Is there a complete gap above band 1 of a hexagonal lattice with space group P3̄1m?

An atom in the infinite continuum has H = −∇² + V with

V = −0.6 [cos x + cos y + cos(x − y)] − 0.4 [cos(2x − y + z) + cos(x − 2y − z) + cos(x + y − z)].

The coordinates are the phases bᵢ·r of the cell's reciprocal basis, so ∇² = ∂x² + ∂x∂y + ∂y² + 0.5∂z², with energies in units of ħ²b₁²/2m. Reciprocal vectors G = (h, j, l) have integer entries, and |G|² = h² + hj + j² + 0.5l². Bound Δ = min E₂(k) − max E₁(k), over the whole Brillouin zone of the primitive cell. Γ is the point k = 0.

Bounds are rounded outwards (lower ones down, upper ones up), and squared distances are rounded up. Percentages and bounds on Δ come from the printed numbers, unless marked “before rounding” or “by slope”.

Term by term, V ≥ v = −(0.6×3 + 0.4×3) = −3. Treated as separate oscillators (uncertified), the wells give Δ ≈ 0.67.

well at (in units of π) | per primitive cell | V | curvatures κ | quanta √(2κ) | lowest level
(0, 0, 0) | 1 | −3.00 | 0.600, 2.70, 2.70 | 1.10, 2.32, 2.32 | −0.13
(0, 0.46, 0.62) | 6 | −1.50 | 0.165, 1.00, 2.20 | 0.574, 1.41, 2.10 | 0.54
(2/3, 4/3, 0) | 2 | −0.30 | 0.600, 1.35, 1.35 | 1.10, 1.64, 1.64 | 1.89

Symmetry and time reversal leave 1/12 of the zone, a polyhedron with corners A = (0, 0, 1/2), A′ = (0, 0, −1/2), L = (1/2, 0, 1/2), L′ = (1/2, 0, −1/2), H = (1/3, 1/3, 1/2) and H′ = (1/3, 1/3, −1/2), where |k|² ≤ 11/24. Plane waves up to a cutoff give upper bounds. On the rest H(k) ≥ d(G) = (|G| − |k|max)² − 3. If every d exceeds 0, subtracting Σ V|G⟩⟨G|V/(d) over them (Schur) gives a lower matrix, whose levels below 0 are lower bounds at every k. Where a coarse search puts the edges, the two matrices give:

G² up to | waves | least d | E₁ at H | E₂ at A
2 | 23 | (√3 − 0.677)² − 3 ≈ −1.9 | ≤ −0.414, no lower bound | ≤ −0.372, no lower bound
4.5 | 73 | (√5 − 0.677)² − 3 ≈ −0.6 | ≤ −0.659, no lower bound | ≤ −0.410, no lower bound
7.5 | 157 | (√8 − 0.677)² − 3 ≈ 1.6 | [−0.719, −0.695] | [−0.4357, −0.4289]
11.5 | 273 | (√12 − 0.677)² − 3 ≈ 4.8 | [−0.7050, −0.7019] | [−0.43105, −0.43083]
16 | 443 | (√16.5 − 0.677)² − 3 ≈ 8.5 | [−0.70361, −0.70346] | [−0.430943, −0.430914]

With 443 waves, the symmetry points and corners show that Δ ≤ −0.43 + 0.704 = 0.274:

k | levels for V = 0 | E₁ | E₂
Γ | 0, 1/2 (×2) | [−0.752, −0.751] | [−0.173, −0.172]
A | 1/8 (×2) | [−0.717, −0.716] | [−0.431, −0.430]
M = (1/2, 0, 0) | 1/4 (×2) | [−0.737, −0.736] | [−0.151, −0.150]
K = (1/3, 1/3, 0) | 1/3 (×3) | [−0.736, −0.735] | [−0.149, −0.147]
L | 3/8 (×4) | [−0.706, −0.704] | [−0.398, −0.397]
H | 11/24 (×6) | [−0.704, −0.703] | [−0.394, −0.393]

In between, use that H(k) − |k|² is affine in k. Cut the domain into eight cells and freeze the lowest state of each centre. Its energy is at least E₁ and convex in k, so the corners prove E₁ ≤ −0.557:

corners (worst 6 cells) | top Ritz value there
(1/6, 1/6, 0), L, H, H′ | −0.698, −0.603, −0.621, −0.557
(1/6, 1/6, 0), L, L′, H′ | −0.699, −0.560, −0.624, −0.600
(1/4, 0, 0), L, L′, (1/6, 1/6, 0) | −0.726, −0.593, −0.593, −0.715
(1/6, 1/6, 0), A′, L′, H′ | −0.671, −0.597, −0.643, −0.619
A, L, H, (1/6, 1/6, 0) | −0.597, −0.643, −0.619, −0.671
(1/4, 0, 0), A′, L′, (1/6, 1/6, 0) | −0.722, −0.619, −0.598, −0.711

For E₂, cut the domain afresh, and in each cell add to the lower matrix a large multiple of the projector on the centre's lowest state. That has rank one, so the least eigenvalue μ is still at most E₂. For any point c, μ − |k − c|² is concave in k, so its least value at the corners bounds the whole cell. With rounded entries this gives E₂ ≥ −0.630:

corners (worst 6 cells) | μ there | c | squared distance to c | least difference
A, A′, (1/4, 0, 0), (1/6, 1/6, 0) | −0.505, −0.505, −0.162, −0.160 | (0, 0, 0) | 0.125, 0.125, 0.063, 0.084 | −0.630
(1/6, 1/6, 0), L, H, H′ | −0.164, −0.457, −0.453, −0.484 | (0.41, 0.17, −0.02) | 0.061, 0.157, 0.156, 0.136 | −0.620
(1/6, 1/6, 0), L, L′, H′ | −0.164, −0.488, −0.457, −0.453 | (0.42, 0.16, 0.03) | 0.063, 0.130, 0.160, 0.163 | −0.618
(1/4, 0, 0), L, L′, (1/6, 1/6, 0) | −0.162, −0.475, −0.475, −0.160 | (0.5, 0, 0) | 0.063, 0.125, 0.125, 0.084 | −0.600
(1/4, 0, 0), A′, L′, (1/6, 1/6, 0) | −0.181, −0.466, −0.436, −0.178 | (0.22, 0, −0.5) | 0.126, 0.049, 0.079, 0.147 | −0.515
A, L, (1/4, 0, 0), (1/6, 1/6, 0) | −0.466, −0.436, −0.181, −0.178 | (0.22, 0, 0.5) | 0.049, 0.079, 0.126, 0.147 | −0.515

Conversely, E₁ ≥ −0.70361 at H and E₂ ≤ −0.430914 at A, so Δ ≤ 0.272696. The slack is the distance to that, as a share of its size. Now bisect the worst cell repeatedly, each half keeping its parent's bound if that is better. Here the corner values and distances aren't rounded. For comparison, the last column uses only that √(E + 3) has slope at most 1 in k, with at least as many cells.

cells | max E₁ ≤ | min E₂ ≥ | Δ ≥ | slack | time | Δ ≥, by slope
3 + 3 | −0.468 | −0.695 | −0.227 | 183% | 0.4 s | −3.317
8 + 8 | −0.557 | −0.630 | −0.073 | 127% | 1.5 s | −2.417
40 + 40 | −0.648 | −0.456 | 0.192 | 30% | 8.5 s | −1.217
200 + 200 | −0.689 | −0.432 | 0.257 | 5.8% | 45 s | −0.502
800 + 800 | −0.7018 | −0.4310 | 0.2708 | 0.70% | 170 s | −0.168

So 0.2708 ≤ Δ ≤ 0.272696, and the gap is complete. Before rounding, the cutoff's uncertainty in the two levels behind the upper bound makes up 9.2% of this interval. The cells that could still hold the edges are too spread out to locate them. The oscillator estimate is about 2.5 times the gap.

The same proof at other depths gives:

V scaled by | max E₁ | min E₂ | Δ
0.25 | [0.265, 0.269] | [0.084, 0.086] | [−0.185, −0.179]
0.5 | [−0.003, 0.004] | [−0.032, −0.030] | [−0.036, −0.027]
0.75 | [−0.330, −0.317] | [−0.210, −0.208] | [0.107, 0.122]
1 | [−0.70361, −0.7018] | [−0.4310, −0.430914] | [0.2708, 0.272696]

The gap opens between 0.5 and 0.75 times this depth.